Ground-state bootstrap of an anharmonic well in a magnetic field

A spinless particle of unit mass and charge moves in ℝ², with ħ = 1, in a uniform field B = 1 across the plane. H = ½(p − A)² + V, with A = ½B(−y, x) and
  V = 2(x² + y²) + 0.5(x² + y²)² − 0.25x²y² + 0.1(x² + y²)³.
Bound the ground energy E₀ on both sides.

Bounds, including those on V and trial energies, are rounded outwards (lower ones down, upper ones up). Widths and growth factors come from the printed numbers.

Expanded,
  H = 0.5p_x² + 0.5p_y² − 0.5xp_y + 0.5yp_x + 0.1x⁶ + 0.3x⁴y² + 0.3x²y⁴ + 0.1y⁶ + 0.5x⁴ + 0.75x²y² + 0.5y⁴ + 2.125x² + 2.125y².
Means are averaged over the symmetries (x, y) → (−x, −y); y → −y with complex conjugation; (x, y) → (y, −x). The equations of motion are
  i[H, x] = p_x + 0.5y
  i[H, y] = p_y − 0.5x
  i[H, p_x] = 0.5p_y − 0.6x⁵ − 1.2x³y² − 0.6xy⁴ − 2x³ − 1.5xy² − 4.25x
  i[H, p_y] = −0.5p_x − 0.6x⁴y − 1.2x²y³ − 0.6y⁵ − 1.5x²y − 2y³ − 4.25y
and stationarity gives
  O = xp_x: ⟨p_x²⟩ + 0.5⟨xp_y⟩ + 0.5⟨yp_x⟩ − 0.6⟨x⁶⟩ − 1.2⟨x⁴y²⟩ − 0.6⟨x²y⁴⟩ − 2⟨x⁴⟩ − 1.5⟨x²y²⟩ − 4.25⟨x²⟩ = 0
  O = yp_y: ⟨p_y²⟩ − 0.5⟨xp_y⟩ − 0.5⟨yp_x⟩ − 0.6⟨x⁴y²⟩ − 1.2⟨x²y⁴⟩ − 0.6⟨y⁶⟩ − 1.5⟨x²y²⟩ − 2⟨y⁴⟩ − 4.25⟨y²⟩ = 0
No operator lowers the ground energy, so ⟨O†[H, O]⟩ ≥ 0:
  O = x − iy: −⟨xp_y⟩ + ⟨yp_x⟩ + 0.5⟨x²⟩ + 0.5⟨y²⟩ + 1 ≥ 0
  O = p_x + ip_y: −0.5⟨p_x²⟩ − 0.5⟨p_y²⟩ + 0.6⟨x⁵p_y⟩ − 0.6⟨x⁴yp_x⟩ + 1.2⟨x³y²p_y⟩ − 1.2⟨x²y³p_x⟩ + 0.6⟨xy⁴p_y⟩ − 0.6⟨y⁵p_x⟩ + 2⟨x³p_y⟩ − 1.5⟨x²yp_x⟩ + 1.5⟨xy²p_y⟩ − 2⟨y³p_x⟩ + 4.25⟨xp_y⟩ − 4.25⟨yp_x⟩ + 1.8⟨x⁴⟩ + 3.6⟨x²y²⟩ + 1.8⟨y⁴⟩ + 3.75⟨x²⟩ + 3.75⟨y²⟩ + 4.25 ≥ 0
  O = p_x − ip_y: 0.5⟨p_x²⟩ + 0.5⟨p_y²⟩ − 0.6⟨x⁵p_y⟩ + 0.6⟨x⁴yp_x⟩ − 1.2⟨x³y²p_y⟩ + 1.2⟨x²y³p_x⟩ − 0.6⟨xy⁴p_y⟩ + 0.6⟨y⁵p_x⟩ − 2⟨x³p_y⟩ + 1.5⟨x²yp_x⟩ − 1.5⟨xy²p_y⟩ + 2⟨y³p_x⟩ − 4.25⟨xp_y⟩ + 4.25⟨yp_x⟩ + 1.8⟨x⁴⟩ + 3.6⟨x²y²⟩ + 1.8⟨y⁴⟩ + 3.75⟨x²⟩ + 3.75⟨y²⟩ + 4.25 ≥ 0
  O = p_x − ix: −⟨p_x²⟩ + 0.5⟨xp_y⟩ − 0.5⟨yp_x⟩ − 0.6⟨x⁶⟩ − 1.2⟨x⁴y²⟩ − 0.6⟨x²y⁴⟩ − 0.5⟨x⁴⟩ + 0.3⟨x²y²⟩ + 0.3⟨y⁴⟩ − 1.25⟨x²⟩ + 0.75⟨y²⟩ + 2.625 ≥ 0
  O = p_y − iy: −⟨p_y²⟩ + 0.5⟨xp_y⟩ − 0.5⟨yp_x⟩ − 0.6⟨x⁴y²⟩ − 1.2⟨x²y⁴⟩ − 0.6⟨y⁶⟩ + 0.3⟨x⁴⟩ + 0.3⟨x²y²⟩ − 0.5⟨y⁴⟩ + 0.75⟨x²⟩ − 1.25⟨y²⟩ + 2.625 ≥ 0
Products of x and p are Weyl-ordered.

The lowest Landau level and V ≥ −0.001, which a sum of squares proves, give E₀ ≥ 0.499. With mixed moments, H equals 2.273 + v†Gv, where the positive pivots of G's Gaussian elimination show that it is a sum of squares:
  v = (p_y, ip_x, iy³, xy², x³, iy, x), G = [0.5, −0.101, −0.1257, 0, 0, −1.159, −0.25; −0.101, 0.5, 0, 0.2121, 0.1373, 0.25, 1.114; −0.1257, 0, 0.1, −0.01122, −0.00727, 0.25, 0.0066; 0, 0.2121, −0.01122, 0.3, 0.15, 0.0071, 0.375; 0, 0.1373, −0.00727, 0.15, 0.1, 0.0046, 0.25; −1.159, 0.25, 0.25, 0.0071, 0.0046, 2.7142, 0.6149; −0.25, 1.114, 0.0066, 0.375, 0.25, 0.6149, 2.5369], pivots ≈ 0.50, 0.48, 0.067, 0.21, 0.022, 0.0026, 0.0016
So E₀ ≥ 2.273.

By themselves, squares O†O with O above weight 3 add nothing, since their leading terms can't cancel. They count in the rows that impose both ⟨O†O⟩ ≥ 0 and ⟨O†[H, O]⟩ ≥ 0. The weights are 1 for x and y and 3 for each momentum. The table has the least and greatest ⟨H⟩ that the constraints allow, for all O up to a weight, from exactly checked semidefinite duals. The width between them is relative to E₀ − min V ≈ 2.28.

constraints | free moments | lower | upper | width | seconds
squares only | 9 | 2.2754 | none | — | 0.02
both, weight 3 | 11 | 2.2754 | 2.325 | 0.022 | 0.06
both, weight 4 | 18 | 2.2814 | 2.28339 | 8.7×10⁻⁴ | 0.1
both, weight 5 | 28 | 2.282866 | 2.282915 | 2.1×10⁻⁵ | 0.2
both, weight 6 | 37 | 2.28289827 | 2.28289880 | 2.3×10⁻⁷ | 0.7

A trial state with 46 oscillator states a mode gives E₀ ≤ 2.28289849. With constraints left out at weight 4, each bound's distance from the opposite end of the best interval, [2.28289827, 2.28289849], grows by the factor in brackets:

restriction | lower | upper
momenta appear in no product | 2.2754 (×5.0) | 2.325 (×86)
no O above weight 3 mixes variables | 2.2754 (×5.0) | 2.310 (×55)
⟨O†[H, O]⟩ ≥ 0 only to weight 3, stationarity kept | 2.2754 (×5.0) | 2.28339 (×1.0)
⟨O†O⟩ only to weight 3 | 2.2754 (×5.0) | 2.325 (×86)

With ⟨H⟩ at most the trial state's energy, the constraints bound other means, beside uncertified values.

mean of | certified at weight 4 | an optimum with squares only
L = xp_y − yp_x | [−0.0007, 0.0006] | 0 within 10⁻⁴
x² + y² | [0.4007, 0.4022] | 0.40
(x² + y²)² | [0.3103, 0.3166] | 0.33

The trial states (x + iy)ᵐ exp(−(x² + y²)/4v) have energies
  m = 0: 0.25/v + 4.25v + 3.75v² + 4.8v³ ≤ 2.289 at v = 0.2
  m = 1: 0.5/v − 0.5 + 8.5v + 11.25v² + 19.2v³ ≤ 4.285 at v = 0.18
At B = 0, weight 4 and a trial state put the ground energy in [2.2306, 2.2323], so the diamagnetic shift is in [0.05059, 0.05230]. In other fields, at weight 4:

B | E₀ | ⟨xp_y − yp_x⟩
0.5 | [2.2434, 2.2455] | [−0.0007, 0.0006]
1.5 | [2.3437, 2.3455] | [−0.0007, 0.0006]
2 | [2.4287, 2.4304] | [−0.0006, 0.0006]